The Ising ferromagnet in a field on a two-dimensional net with coordination 2, 3, 5 and 6, from its Lee–Yang zeros

The infinite net has sites A, B, C and D in each cell (r₁,r₂). The bonds are A–A(0,1), A–C, A–C(0,−1), A–D, A–D(0,−1), B–C, B–D(−1,0), C–C(0,1) and their translates, where a bare letter means cell 0. Relative to all spins up, each bond of unlike spins has weight u = e^(−2βJ) = 3/5, and each down spin z = e^(−2βh) = 1/2. Bound p = lim (ln Z)/N per site.

Bounds, including that on the zeros' angle, are rounded outwards (lower ones down, upper ones up). Gaps come from the printed numbers.

By Lee and Yang all zeros lie at z = e^(iθ), so p is the mean of g(x) = ½ ln(1/4 + (1/2)x) over x = 2 − 2cos θ in [0, 4], and g's derivatives alternate in sign. The cluster expansion p = Σ bₖzᵏ gives cₖ = ⟨cos kθ⟩ = −k bₖ, and then ⟨x⟩ = 2 − 2c₁, ⟨x²⟩ = 6 − 8c₁ + 2c₂, and so on.

A cell has one site of coordination 2, one site of coordination 3, one site of coordination 5 and one site of coordination 6, eight bonds, three triangles and three four-rings. Expanding the density of down spins on Weitz's tree of self-avoiding walks gives, per cell of four sites:
4b₁ = u² + u³ + u⁵ + u⁶, so c₁ ≈ −0.1751
4b₂ = u³ − (1/2)u⁴ − (1/2)u⁶ + u⁷ + u⁸ − (1/2)u¹⁰ − 2u¹¹ − (3/2)u¹², so c₂ ≈ −0.07956
4b₃ = −u⁵ + (1/3)u⁶ + 2u⁷ + 2u⁸ + (1/3)u⁹ − 3u¹⁰ + 2u¹¹ − 9u¹³ − 4u¹⁴ + (1/3)u¹⁵ + 2u¹⁶ + 6u¹⁷ + (10/3)u¹⁸, so c₃ ≈ −0.005275
4b₄ = −(1/2)u⁶ + u⁷ + (11/4)u⁸ + u⁹ + 4u¹⁰ + 2u¹¹ − (37/4)u¹² − 14u¹³ − (25/2)u¹⁴ + 7u¹⁵ + (5/2)u¹⁶ − 19u¹⁷ + 19u¹⁸ + 42u¹⁹ + (47/4)u²⁰ − 10u²² − 20u²³ − (35/4)u²⁴, so c₄ ≈ −0.04953
4b₅ = 2u⁸ + u⁹ + (6/5)u¹⁰ + 12u¹¹ − 25u¹³ − 12u¹⁴ − (174/5)u¹⁵ − 55u¹⁶ + 39u¹⁷ + 74u¹⁸ + 46u¹⁹ + 43u²⁰ + u²¹ + 63u²² + 61u²³ − 147u²⁴ − (849/5)u²⁵ − 43u²⁶ + 49u²⁸ + 70u²⁹ + (126/5)u³⁰, so c₅ ≈ −0.04895
The next cₖ are about −0.0415, −0.0470, −0.0411, −0.0340.

For k = 0, 1, …, the moments mₖ = ⟨xᵏ⟩ begin 1, 36722/15625, then about 7.24171, 24.3090, 85.1417, 306.032. The means of (4 − x)xᵏ begin 25778/15625, then about 2.15912, 4.65789, 12.0942, 34.5351. These means, and the rules and series below, use the unrounded cₖ.

A Gauss, Radau or Lobatto rule replaces the spectrum by a few weighted nodes with the same moments up to order K, fixing none, one or both ends of x's range as nodes. The others are the roots of a polynomial that is orthogonal under the weight which vanishes at those ends. The rule integrates a Hermite interpolant of g, whose remainder has one sign, so rules with a node at 0 give lower bounds and the others upper bounds.
K = 1: Lobatto gives 0.4124 g(0) + 0.5876 g(4) ≈ −0.286 + 0.238, so p ≥ −0.048.
   Gauss gives g(2.350), so p ≤ 0.178.
K = 2: Radau gives 0.2373 g(0) + 0.76273 g(3.0813) ≈ −0.1645 + 0.2222, so p ≥ 0.057.
   Radau gives 0.6130 g(1.309) + 0.3870 g(4) ≈ −0.0308 + 0.1569, so p ≤ 0.127.
K = 3: Lobatto gives 0.16224 g(0) + 0.54314 g(2.157) + 0.29462 g(4) ≈ −0.112 + 0.077 + 0.119, so p ≥ 0.084.
   Gauss, from the roots of x² − 4.2424x + 2.7288, gives 0.4139 g(0.7905) + 0.5861 g(3.452) ≈ −0.091 + 0.200, so p ≤ 0.109.
K = 4: Radau, from the roots of x² − 5.1319x + 5.4698, gives 0.1188997 g(0) + 0.39824 g(1.5103) + 0.48286 g(3.6216) ≈ −0.08241 + 0.00102 + 0.17458, so p ≥ 0.0931.
   Radau, from the roots of x² − 3.27379x + 1.46116, gives 0.30868 g(0.53314) + 0.4603 g(2.741) + 0.23105 g(4) ≈ −0.1019 + 0.1111 + 0.0937, so p ≤ 0.1029.

Gaps are relative to the last row's midpoint, p ≈ 0.0990.
K | p ≥ | p ≤ | gap/p
5 | 0.0966 | 0.1006 | 4.0%
6 | 0.0979 | 0.0997 | 1.8%
7 | 0.09855 | 0.09925 | 0.71%
8 | 0.09879 | 0.09910 | 0.31%
9 | 0.09890 | 0.09904 | 0.14%
These rules and 9 exact moments took 1 s. Up to K = 1 the lower rules don't beat the trivial p ≥ 0. The cluster expansion begins with about 0.08755 + 0.009945 + 0.0002198 + 0.0007739 ≈ 0.09849. Over a range of z, K = 8 gives:
z | p ≥ | p ≤
1/10 | 0.017911 | 0.017912
1/4 | 0.046349 | 0.046351
1/2 | 0.09879 | 0.09910
3/4 | 0.1571 | 0.1663
9/10 | 0.181 | 0.223

The magnetization is M = ⟨(3/4)/(1/4 + (1/2)x)⟩. That function's derivatives have the opposite signs, so the K = 9 rules swap sides and give 0.7710 ≤ M ≤ 0.7737. The lowest node of the upper rule for p, x = 0.183, proves that zeros come within 0.432 radians of z = 1.